Glauber dynamics of the Ising ferromagnet in a field on the honeycomb lattice with a site on every edge

Every site of the honeycomb lattice with a site on every edge (each corner site has 3 neighbours; each edge site has 2 neighbours) has a spin + or −. A configuration's weight has a factor 5/3 per bond with equal spins and 2 per +. At rate 1 each site is redrawn given the rest. Bound the generator's least nonzero decay rate Δ, for all large periodic systems whose sides are multiples of 6 cells.

All bounds and ranges are rounded outwards (lower limits down, upper ones up). The percentage width comes from the printed bounds.

Dobrushin's bound. A one-site difference between two coupled copies heals at rate 1. It spreads to a neighbour no faster than its influence, the total variation by which it changes that neighbour's law. So Δ ≥ 1 − Σ influence. Throughout, outside neighbours are treated as independent, even if shared or adjacent, which only adds cases. A site's law, as one neighbour (the partner) changes, with one row for each value of its odds:
other neighbours | odds +:− without the partner | P(+) if the partner is +, − | influence
corner site:
++ | 50:9 | 250/277, 10/13 | 480/3601
+− | 2:1 | 10/13, 6/11 | 32/143
−− | 18:25 | 6/11, 54/179 | 480/1969
edge site:
+ | 10:3 | 50/59, 2/3 | 32/177
− | 6:5 | 2/3, 18/43 | 32/129
With the largest influences rounded up, weighting corner and edge sites 5:4 multiplies each term by the neighbour's weight over the site's, and 1 − max((12/5)·32/129, (5/2)·0.2438) gives Δ ≥ 0.3905.

Pairs. Minus the generator is a sum H of projectors hₓ = 1 − (conditional average over site x), which commute unless adjacent, so H² ≥ H + Σ{h,h′} over bonds. Also {h,h′} ≥ −c(th + h′/t) for any t > 0, with c the two sites' maximal correlation given the rest. The largest distinct values:
their odds without each other | joint weights | c²
50:9, 10:3 | [[500,90], [54,27]] | 8640²/(590·81·554·117) = 0.0241
50:9, 6:5 | [[500,250], [54,75]] | 24000²/(750·129·554·325) = 0.0331
2:1, 10:3 | [[100,18], [30,15]] | 960²/(118·45·130·33) = 0.0405
2:1, 6:5 | [[60,30], [18,25]] | 960²/(90·43·78·55) = 0.0555
18:25, 10:3 | [[300,54], [250,125]] | 24000²/(354·375·550·179) = 0.0441
18:25, 6:5 | [[108,54], [90,125]] | 8640²/(162·215·198·179) = 0.0605
So c ≤ 0.246. Then weighting corner and edge sites 5:4 multiplies each term by the neighbour's weight over the site's, and 1 − max((12/5)·0.246, (5/2)·0.246) gives Δ ≥ 0.385.

The coefficient of h may depend on the other sites, which h leaves alone. An exact check shows {h,h′} + ah + a′h′ ≥ 0 with these a, listed by the site's odds without its partner, for partner +, −:
corner site: 50:9 → 0.17, 0.04; 2:1 → 0.24, 0.12; 18:25 → 0.28, 0.17
edge site: 10:3 → 0.26, 0.14; 6:5 → 0.37, 0.26
Over its bonds, a site's a add up to 3·0.17 = 0.51 amid +++ (corner); 0.04 + 2·0.24 = 0.52 amid ++− (corner); 2·0.12 + 0.28 = 0.52 amid +−− (corner); 3·0.17 = 0.51 amid −−− (corner); 2·0.26 = 0.52 amid ++ (edge); 0.14 + 0.37 = 0.51 amid +− (edge); 2·0.26 = 0.52 amid −− (edge). The largest possible sum is 0.52, so Δ ≥ 0.48.

Clusters. A semidefinite program shares the products in H² among the bonds and the connected sets of k sites, so that each set's Σb{h,h′} + Σah is ≥ 0 for every boundary. Then Δ ≥ 1 − Σa, summed over the sets that contain a site.
k | shapes | boundary cases | Δ ≥ (each a constant) | Δ ≥ (each a depends on the neighbours) | unknowns in the latter | seconds
2 | 1 | 6 | 0.397 | 0.496 | 10 | 0.02
3 | 2 | 18 | 0.435 | 0.523 | 33 | 0.04
4 | 2 | 22 | 0.457 | 0.537 | 48 | 0.1
5 | 3 | 37 | 0.489 | 0.541 | 80 | 0.8
Without the positive products of non-neighbours, k = 5 gives 0.504.

Upper bound. Δ ≤ ⟨H²⟩/⟨H⟩ for any test function. Take Σεₓuₓ, with u = 1, −1 on +, − and ε of one sign, of size 4:3 on corner and edge sites. With dₓ = hₓuₓ, the ratio is 1 + 2Σ_bonds Re(ε*ε′)⟨dd′⟩/Σ_sites |ε|²⟨d²⟩. Each average lies between its extremes over all boundary conditions of a surrounding patch:
patch | ⟨d²⟩ corner | ⟨d²⟩ edge | ⟨dd′⟩ | Δ ≤
5 sites (0.01 s) | 0.547 to 0.695 | 0.625 to 0.773 | −0.152 to −0.104 | 0.653
10 sites (0.02 s) | 0.569 to 0.616 | 0.649 to 0.677 | −0.124 to −0.11 | 0.584
14 sites (0.03 s) | 0.576 to 0.59 | 0.652 to 0.667 | −0.118 to −0.112 | 0.563
20 sites (0.4 s) | 0.577 to 0.584 | 0.654 to 0.659 | −0.115 to −0.112 | 0.558
Per cell, the last is 1 + (−144·0.112)/(32·0.584 + 27·0.659). So 0.541 ≤ Δ ≤ 0.558, a width of 3.0% of the upper bound.